Gap of a valence-bond solid of spins 3 and 2

An infinite chain repeats the sites A, B, C, of spins 3, 2, 3. H = Σhᵢ has P(4) + 2P(5) on AB, 2P(4) + P(5) on BC and P(3) + 2P(4) + P(5) + 3P(6) on CA, where P(J) projects two neighbours on total spin J. Bound the bulk gap Δ.

All bounds are rounded outwards (lower ones down, upper ones up). The percentage width comes from the printed bounds, as does the percentage after “at least”, which is rounded down.

The ground state Ω has n = 2, 2, 4 spin-½ singlets on AB, BC, CA, which caps J at 3, 3, 2, and is unique by the AKLT argument. With x = Sᵢ·Sᵢ₊₁:
AB: J = 1, 2, 3, 4, 5 has x = −8, −6, −3, 1, 6, so h = −(x + 8)(x + 6)(x + 3)(2x − 17)/3780
BC: J = 1, 2, 3, 4, 5 has x = −8, −6, −3, 1, 6, so h = −(x + 8)(x + 6)(x + 3)(11x − 71)/7560
CA: J = 0, 1, 2, 3, 4, 5, 6 has x = −12, −11, −9, −6, −2, 3, 9, so h = −(x + 12)(x + 11)(x + 9)(x³ − 17x² + 87x − 190)/138600

Upper bounds. The single mode ΣuᵢSᵢᶻΩ is orthogonal to Ω. Sᵢᶻ raises a bond's total spin J by at most 1, so the bond costs K|uᵢ − uᵢ₊₁|², with K the product of the top J's probability, the mean squared matrix element and the first penalty. Correlations are ⟨SᵢᶻSⱼᶻ⟩ = (Sᵢ+1)(Sⱼ+1)/3 times −n/(n+2) for each bond between.
bond | J: probability | squared element | K | −n/(n+2)
AB | 1: 9/25, 2: 2/5, 3: 6/25 | 3 → 4: 25/28 | 3/14 | −1/2
BC | 1: 9/25, 2: 2/5, 3: 6/25 | 3 → 4: 25/28 | 3/7 | −1/2
CA | 0: 5/21, 1: 10/21, 2: 2/7 | 2 → 3: 2 | 4/7 | −2/3
For uᵢ = (−1)ⁱ a cell has energy 34/7 and squared norm 216/5, so Δ ≤ 85/756. Multiplying uᵢ by 3, 2, 0 on A, B, C changes these to 171/14 and 116, so Δ ≤ 0.106. Optimizing a plane wave that alters Ω's matrix-product tensors on 1, 2 sites (28, 150 parameters, 0.06 s) gives Δ ≤ 0.105, 0.0763 at a phase per cell of π. On 1 site, waves with Sᶻ = 0, 1, 2 give 0.105, 0.105, 0.334.

On three sites the penalized spins of the two bonds overlap by 6j symbols. The lowest sectors of h₁ + h₂ with several states in which both bonds can be penalized:
sites | total spin | bond spins | overlaps | least nonzero level
ABC | 2 | 4,5 × 4,5 | [[41/140,√11/70], [√11/70,1/210]] | 0.8375
ABC | 3 | 4,5 × 4,5 | [[1/2,1/7], [1/7,1/42]] | 0.5814
ABC | 4 | 4,5 × 4,5 | [[9/14,√39/21], [√39/21,1/14]] | 0.2996
ABC | 5 | 4,5 × 4,5 | [[17/28,1/2], [1/2,1/6]] | 7056E⁴ − 42336E³ + 77314E² − 46722E + 3549 = 0, E = 0.08823
BCA | 1 | 4 × 3 | [[1/√14]] | 7E² − 21E + 13 = 0, E = (21 − √77)/14
BCA | 2 | 4,5 × 3,4 | [[2√105/35,√55/35], [√1155/210,√5/70]] | 20580E⁴ − 123480E³ + 249151E² − 194950E + 48180 = 0, E = 0.4635
BCA | 3 | 4,5 × 3,4,5 | [[√77/14,1/2,1/7], [√77/21,1/7,1/42]] | 0.1141
BCA | 4 | 4,5 × 3,4,5,6 | [[√1155/210,69√55/770,4√105/105,√(13/2310)], [√5005/105,3√2145/385,√455/210,1/√6930]] | 0.6594
CAB | 1 | 3 × 4 | [[1/√14]] | 14E² − 28E + 13 = 0, E = (14 − √14)/14
CAB | 2 | 3,4 × 4,5 | [[2√105/35,√1155/210], [√55/35,√5/70]] | 10290E⁴ − 61740E³ + 128737E² − 104895E + 24090 = 0, E = 0.3690
CAB | 3 | 3,4,5 × 4,5 | [[√77/14,√77/21], [1/2,1/7], [1/7,1/42]] | 0.09597
CAB | 4 | 3,4,5,6 × 4,5 | [[√1155/210,√5005/105], [69√55/770,3√2145/385], [4√105/105,√455/210], [√(13/2310),1/√6930]] | 0.6255
Over all sectors, listed or not, the nonzero levels are at least 0.0882 on ABC; 0.1141 on BCA; 0.0959 on CAB. As H² ≥ Σ(hᵢ + hᵢ₊₁)² − Σhᵢ², and h² is at most its largest weight times h, H² ≥ γH holds with γ, set by CA, equal to 0.1141 + 0.0959 − 3, which is not positive.

Lower bounds. Let εₘ be the least nonzero level of m consecutive terms with open ends. Terms more than 1 apart commute, so their products are ≥ 0, and ‖h‖ ≤ 3. Squaring the block and adding its translates, as Knabe did, then gives Δ ≥ (mεₘ − 3)/(m − 1), which no length below makes positive. More flexibly, a semidefinite program makes Σᵢⱼhᵢhⱼ/(m − |i − j|) − γΣhᵢ/m + Y⊗1 − 1⊗Y ≥ 0 on the block, where Y acts on the excited states of m − 1 terms, within each total spin. Over all translates Y cancels and only distant products are missing, so H² ≥ γH and Δ ≥ γ.
m | largest matrix | εₘ ≥ | its total spin and sites | unknowns in Y | γ | seconds
2 | 5 | 0.0882 | 5, ABC | 8 | fails (≈ −1.1) | 0.07
3 | 27 | 0.0861 | 2, CABC | 179 | fails (≈ −0.10) | 0.4
4 | 150 | 0.0848 | 4, BCABC | 4742 | 0.0536 | 29

What mattered at m = 4. Each version of that inequality is limited by a worst block state (uncertified), whose products at distance 0, 1, … add up to about the best γ, in units of its energy. With Y = 0 it has 15, 40, 34, 11% of its energy on successive terms, whereas Y forces equal shares, on average over where the block starts.
version | % of its energy in the leading parts of h | products by distance | γ
Y = 0 | CA(3): 33, AB(4): 30, BC(4): 22, CA(4): 6, the rest: 9 | 1.323, −1.773, 0.220, 0.003 | none
no products beyond distance 1 | AB(4): 27, CA(3): 26, BC(4): 24, CA(4): 9, the rest: 14 | 1.396, −1.772 | none
full | CA(3): 36, AB(4): 34, BC(4): 19, CA(4): 4, the rest: 7 | 1.2598, −1.4233, 0.2104, 0.0067 | 0.0536

So 0.0536 ≤ Δ ≤ 0.0763, a width of 30% of the upper bound. The bound from the best explicit u above is too high by at least 38%.